Two-electron density-matrix bounds for the cyanogen radical anion (NCCN⁻), (5e, 5o)

The model geometry is planar C2h, with these bond lengths in Å: C1–N1, C2–N2 1.20; C1–C2 1.38. Angle: N1–C1–C2 161°. Dihedral: N1–C1–C2–N2 180°. H is the Coulomb Hamiltonian of 5 electrons in the 5 natural orbitals of a ²Bu CASSCF/cc-pVDZ solution, with 11 inner orbitals (6 ag, 5 bu) kept full. This finite model is defined by its integrals in double precision, and its lower bounds say nothing about the continuum.

Orbitals (C2h labels; main atomic weights):
1 (au): π(C–N, C–C); C 2p 63%, N 2p 37%
2 (bg): π(C–N); N 2p 64%, C 2p 35%
3 (bu): in-plane π*(C–N); N 2p 54%, C 2p 35%
4 (au): π*(C–N); N 2p 63%, C 2p 37%
5 (bg): π*(C–N, C–C); C 2p 64%, N 2p 35%

The determinant Φ with occupations |22100⟩ and unpaired spins up lies at −184.5644 hartree. E is H's lowest doublet eigenvalue, in millihartree (mEh) from there, and −E will be called the correlation energy. How closely does each positivity condition bound E, and what does it forbid?

Energy bounds are rounded outwards (lower ones down, upper ones up). The gaps and percentages that follow come from the printed numbers, and are rounded up where marked ≤ and down where marked ≥.

⟨H⟩ is linear in the one- and two-electron density matrices (the moments), so its minimum under conditions that every state obeys is a lower bound, here certified in interval arithmetic. The minimizing moments are called the optimum. With annihilators a, occupations n = a†a and their total N, ⟨B†B⟩ ≥ 0 for any linear combination B of monomials aa (D), a†a† (Q) or a†a (G). For aaa (T1) or a†aa (T2), the three-electron terms cancel in ⟨B†B + BB†⟩ ≥ 0. With S_z = S = 1/2, the sum rules are ⟨X(N↑ − 3)⟩ = ⟨X(N↓ − 2)⟩ = ⟨XS₊⟩ = 0 for X = 1 or a†a. They fix 3 ↑↑, 6 ↑↓ and 1 ↓↓ electron pairs, and 1, 6 and 3 hole pairs. The 153 distinct moments fill blocks of these sizes.
operators | Ag | Bg | Au | Bu
D, Q, ΔS_z = 0 | 9 | 4 | 4 | 8
D, Q, ΔS_z = ±1 | 2 | 2 | 2 | 4
G, ΔS_z = 0 | 18 | 8 | 8 | 16
G, ΔS_z = ±1 | 9 | 4 | 4 | 8
T1, ΔS_z = ±1/2 | 12 | 14 | 14 | 10
T1, ΔS_z = ±3/2 | 4 | 2 | 2 | 2
T2, ΔS_z = ±1/2 | 36 | 52 | 52 | 35
T2, ΔS_z = ±3/2 | 12 | 14 | 14 | 10

H couples Φ by V = 143 mEh to a function with occupations |11111⟩ that lies Δ = 1241 above it, so those two alone reach about Δ/2 − √(V² + Δ²/4) = −16. Full CI (19 ²Bu functions) gives a state Ψ with the leading weights |22100⟩ 0.927, |11111⟩ 0.029, |20120⟩ 0.027, |02120⟩ 0.0081, |02102⟩ 0.0038, |20102⟩ 0.0038 and occupations 1.945, 1.907, 1.000, 0.101, 0.047. Ψ proves E ≤ −59.4035 and is numerically exact, so a lower bound's gap to that is its own slack. Among cheaper upper bounds, CISD (14 functions) gives −57.60 and CISDT (18 functions) gives −57.75, with excitations counted by orbital occupations.

In the ladder, Pauli caps each spin orbital at one electron. An eigenvalue is the least value of a condition's mean square over B with coefficients of norm 1, and the last column has those below −10⁻⁵ of the next two conditions, at each optimum.
conditions | E ≥ | gap | gap over −E | seconds | eigenvalues
D | −1393 | 1333.5965 | 2245% | 0.09 | Q −1.5, G −3.8
D+Pauli | −1026 | 966.5965 | 1627% | 0.1 | Q −0.98, G −2.6
DQ | −89.7 | 30.2965 | 51% | 0.1 | G −0.17, T1 −0.090
DG | −60.643 | 1.2395 | 2.1% | 0.2 | Q −0.0079, T1 −0.0080
DQG | −60.420 | 1.0165 | 1.7% | 0.3 | T1 −0.0043, T2 −0.0071
DQG+T1 | −59.4657 | 0.0622 | 0.10% | 0.5 | T2 −0.00023
DQG+T2 | −59.4036 | 0.0001 | ≤ 0.00017% | 1.2 | –
DQG+T1+T2 | −59.4036 | 0.0001 | ≤ 0.00017% | 1.3 | –

D alone lets orbital 2 [π(C–N)] hold 2.46 electrons, and Pauli closes 28% of the D gap.

The D+Pauli optimum violates Q, for example on orbitals 1 [π(C–N, C–C)] and 2 [π(C–N)]. Take B₁ = a†₂↑a†₂↓ and B₂ = a†₁↑a†₁↓.
rounded mean of | Ψ | D+Pauli
B₁†B₁ = (1−n₂↑)(1−n₂↓) = 1 − n₂↑ − n₂↓ + n₂↑n₂↓ | 0.032 | 0.456
B₂†B₂ = (1−n₁↑)(1−n₁↓) = 1 − n₁↑ − n₁↓ + n₁↑n₁↓ | 0.013 | 0.339
B₁†B₂ = a₂↓a₂↑a†₁↑a†₁↓ = a†₁↑a†₁↓a₂↓a₂↑ | 0.019 | −1.272
In the last column the cross term's size exceeds the Cauchy–Schwarz limit √(0.456×0.339) = 0.393. For B = B₁ + B₂, ⟨B†B⟩ = 0.456 + 0.339 − 2×1.272 = −1.749, against 0.083 in Ψ. In all, Q closes 97% of the D+Pauli gap. Imposing this 2×2 block alone gives E ≥ −846, or 19% of the gain from Q. All of Q on these 2 orbitals gives E ≥ −644, or 41% of that gain.

The DQ optimum violates G, for example on orbital 3 [in-plane π*(C–N)]. For B = a†₃↑a₃↓, B†B = (1−n₃↑)n₃↓ = n₃↓ − n₃↑n₃↓ has the rounded mean 0.000 in Ψ, but −0.045 in that optimum. In all, G closes 97% of the DQ gap. Imposing this inequality alone gives E ≥ −85.6, or 14% of the gain from G.

The DG optimum violates Q, for example on orbitals 1 [π(C–N, C–C)], 2 [π(C–N)], 4 [π*(C–N)] and 5 [π*(C–N, C–C)]. Take B₁ = a†₅↑a†₅↓, B₂ = a†₄↑a†₄↓, B₃ = a†₂↑a†₂↓ and B₄ = a†₁↑a†₁↓.
rounded mean of | Ψ | DG
B₁†B₁ = (1−n₅↑)(1−n₅↓) = 1 − n₅↑ − n₅↓ + n₅↑n₅↓ | 0.9618 | 0.9652
B₂†B₂ = (1−n₄↑)(1−n₄↓) = 1 − n₄↑ − n₄↓ + n₄↑n₄↓ | 0.9345 | 0.9388
B₃†B₃ = (1−n₂↑)(1−n₂↓) = 1 − n₂↑ − n₂↓ + n₂↑n₂↓ | 0.0317 | 0.0343
B₄†B₄ = (1−n₁↑)(1−n₁↓) = 1 − n₁↑ − n₁↓ + n₁↑n₁↓ | 0.0130 | 0.0140
B₁†B₂ = a₅↓a₅↑a†₄↑a†₄↓ = a†₄↑a†₄↓a₅↓a₅↑ | 0.0157 | 0.0180
B₁†B₃ = a₅↓a₅↑a†₂↑a†₂↓ = a†₂↑a†₂↓a₅↓a₅↑ | −0.0622 | −0.0708
B₁†B₄ = a₅↓a₅↑a†₁↑a†₁↓ = a†₁↑a†₁↓a₅↓a₅↑ | −0.0646 | −0.0885
B₂†B₃ = a₄↓a₄↑a†₂↑a†₂↓ = a†₂↑a†₂↓a₄↓a₄↑ | −0.1596 | −0.1688
B₂†B₄ = a₄↓a₄↑a†₁↑a†₁↓ = a†₁↑a†₁↓a₄↓a₄↑ | −0.0887 | −0.0851
B₃†B₄ = a₂↓a₂↑a†₁↑a†₁↓ = a†₁↑a†₁↓a₂↓a₂↑ | 0.0186 | 0.0150
For B = B₁ + B₂ + 5B₃ + 5B₄, the last column gives ⟨B†B⟩ = 0.9652 + 0.9388 + 25×0.0343 + 25×0.0140 + 2×0.0180 − 10×0.0708 − 10×0.0885 − 10×0.1688 − 10×0.0851 + 50×0.0150 = −0.2345, against 0.2242 in Ψ. In all, Q closes 18% of the DG gap. Imposing this 4×4 block alone gives E ≥ −60.608, or 16% of the gain from Q. All of Q on these 4 orbitals gives E ≥ −60.434, or 94% of that gain.

The DQG optimum violates T1, for example on orbitals 1 [π(C–N, C–C)], 2 [π(C–N)] and 5 [π*(C–N, C–C)]. Take B₁ = a₅↓a₂↓a₁↑ and B₂ = a₅↑a₂↓a₁↓ (braces are anticommutators).
rounded mean of | Ψ | DQG
{B₁†, B₁} = n₁↑n₂↓n₅↓ + (1−n₁↑)(1−n₂↓)(1−n₅↓) = 1 − n₁↑ − n₂↓ − n₅↓ + n₁↑n₂↓ + n₁↑n₅↓ + n₂↓n₅↓ | 0.0108 | 0.0042
{B₂†, B₂} = n₁↓n₂↓n₅↑ + (1−n₁↓)(1−n₂↓)(1−n₅↑) | 0.0009 | −0.0002
{B₁†, B₂} = [n₂↓ + (1−n₂↓)]a†₁↑a†₅↓a₅↑a₁↓ = a†₁↑a†₅↓a₅↑a₁↓ | 0.0031 | 0.0044
The last column's −0.0002 for B₂ is already impossible, and the cross term makes it worse. For B = B₁ − B₂, ⟨B†B + BB†⟩ = 0.0042 − 0.0002 − 2×0.0044 = −0.0048, against 0.0055 in Ψ. In all, T1 closes 94% of the DQG gap. Imposing this 2×2 block alone gives E ≥ −60.247, or 18% of the gain from T1. All of T1 on these 3 orbitals gives E ≥ −60.044, or 39% of that gain.

T2 closes 99.99% of the DQG gap. Its eigenvalue −0.0071 at that optimum belongs to B = 0.55 a†₁↓a₅↓a₁↑ + 0.40 a†₂↑a₄↑a₁↑ + 0.33 a†₂↓a₄↓a₁↑ − 0.28 n₁↑a₅↑ − 0.25 n₅↓a₅↑ + …

The DQG+T1 optimum violates T2, for example on orbitals 1 [π(C–N, C–C)], 2 [π(C–N)], 4 [π*(C–N)] and 5 [π*(C–N, C–C)]. Take B₁ = a†₁↑a₅↓a₄↓, B₂ = a†₄↑a₅↓a₁↓ and B₃ = a†₅↑a₅↓a₂↓.
rounded mean of | Ψ | DQG+T1
{B₁†, B₁} = (1−n₁↑)n₄↓n₅↓ + n₁↑(1−n₄↓)(1−n₅↓) = n₁↑ − n₁↑n₄↓ − n₁↑n₅↓ + n₄↓n₅↓ | 0.92783 | 0.92759
{B₂†, B₂} = n₁↓(1−n₄↑)n₅↓ + (1−n₁↓)n₄↑(1−n₅↓) | 0.01196 | 0.01177
{B₃†, B₃} = n₂↓(1−n₅↑)n₅↓ + (1−n₂↓)n₅↑(1−n₅↓) | 0.01076 | 0.01054
{B₁†, B₂} = −[n₅↓ + (1−n₅↓)]a†₄↑a†₄↓a₁↓a₁↑ = −a†₄↑a†₄↓a₁↓a₁↑ | 0.08867 | 0.08812
{B₁†, B₃} = [n₅↓ + (1−n₅↓)]a†₄↓a†₅↑a₂↓a₁↑ = a†₄↓a†₅↑a₂↓a₁↑ | −0.07272 | −0.07195
{B₂†, B₃} = −[n₅↓ + (1−n₅↓)]a†₁↓a†₅↑a₄↑a₂↓ = −a†₁↓a†₅↑a₄↑a₂↓ | −0.01113 | −0.01100
For B = B₁ − 27B₂ − 22B₃, the last column gives ⟨B†B + BB†⟩ = 0.92759 + 729×0.01177 + 484×0.01054 − 54×0.08812 + 44×0.07195 − 1188×0.01100 = −0.05140, against 0.04357 in Ψ. In all, T2 closes 99.8% of the DQG+T1 gap. Imposing this 3×3 block alone gives E ≥ −59.4618, or 6.3% of the gain from T2. All of T2 on these 4 orbitals gives E ≥ −59.4065, or 95% of that gain.

The optima's moments, here and above, are uncertified. In this selection, n with no arrow counts both spins, and S is an orbital's spin.
rounded mean of | Ψ | DQG+T1+T2 | DQG+T1 | DQG | DQ
n₁ | 1.945 | 1.945 | 1.945 | 1.944 | 1.894
n₂ | 1.907 | 1.907 | 1.906 | 1.906 | 1.828
n₃ | 1.000 | 1.000 | 1.000 | 1.000 | 0.979
n₄ | 0.101 | 0.101 | 0.102 | 0.099 | 0.205
n₅ | 0.047 | 0.047 | 0.047 | 0.050 | 0.094
a†₄↑a†₄↓a₂↓a₂↑ | −0.160 | −0.160 | −0.161 | −0.165 | −0.201
a†₄↑a†₄↓a₁↓a₁↑ | −0.089 | −0.089 | −0.088 | −0.090 | −0.098
a†₅↑a†₅↓a₁↓a₁↑ | −0.065 | −0.065 | −0.066 | −0.086 | −0.123
S₁·S₂ | −0.021 | −0.021 | −0.021 | −0.014 | 0.003
S₁·S₄ | −0.006 | −0.006 | −0.006 | −0.008 | −0.022

So −59.4036 ≤ E ≤ −59.4035. CISD provably holds at least 57.60/60.420 ≥ 95.3% of the correlation energy by DQG, and 57.60/59.4036 ≥ 96.9% by DQG+T1+T2.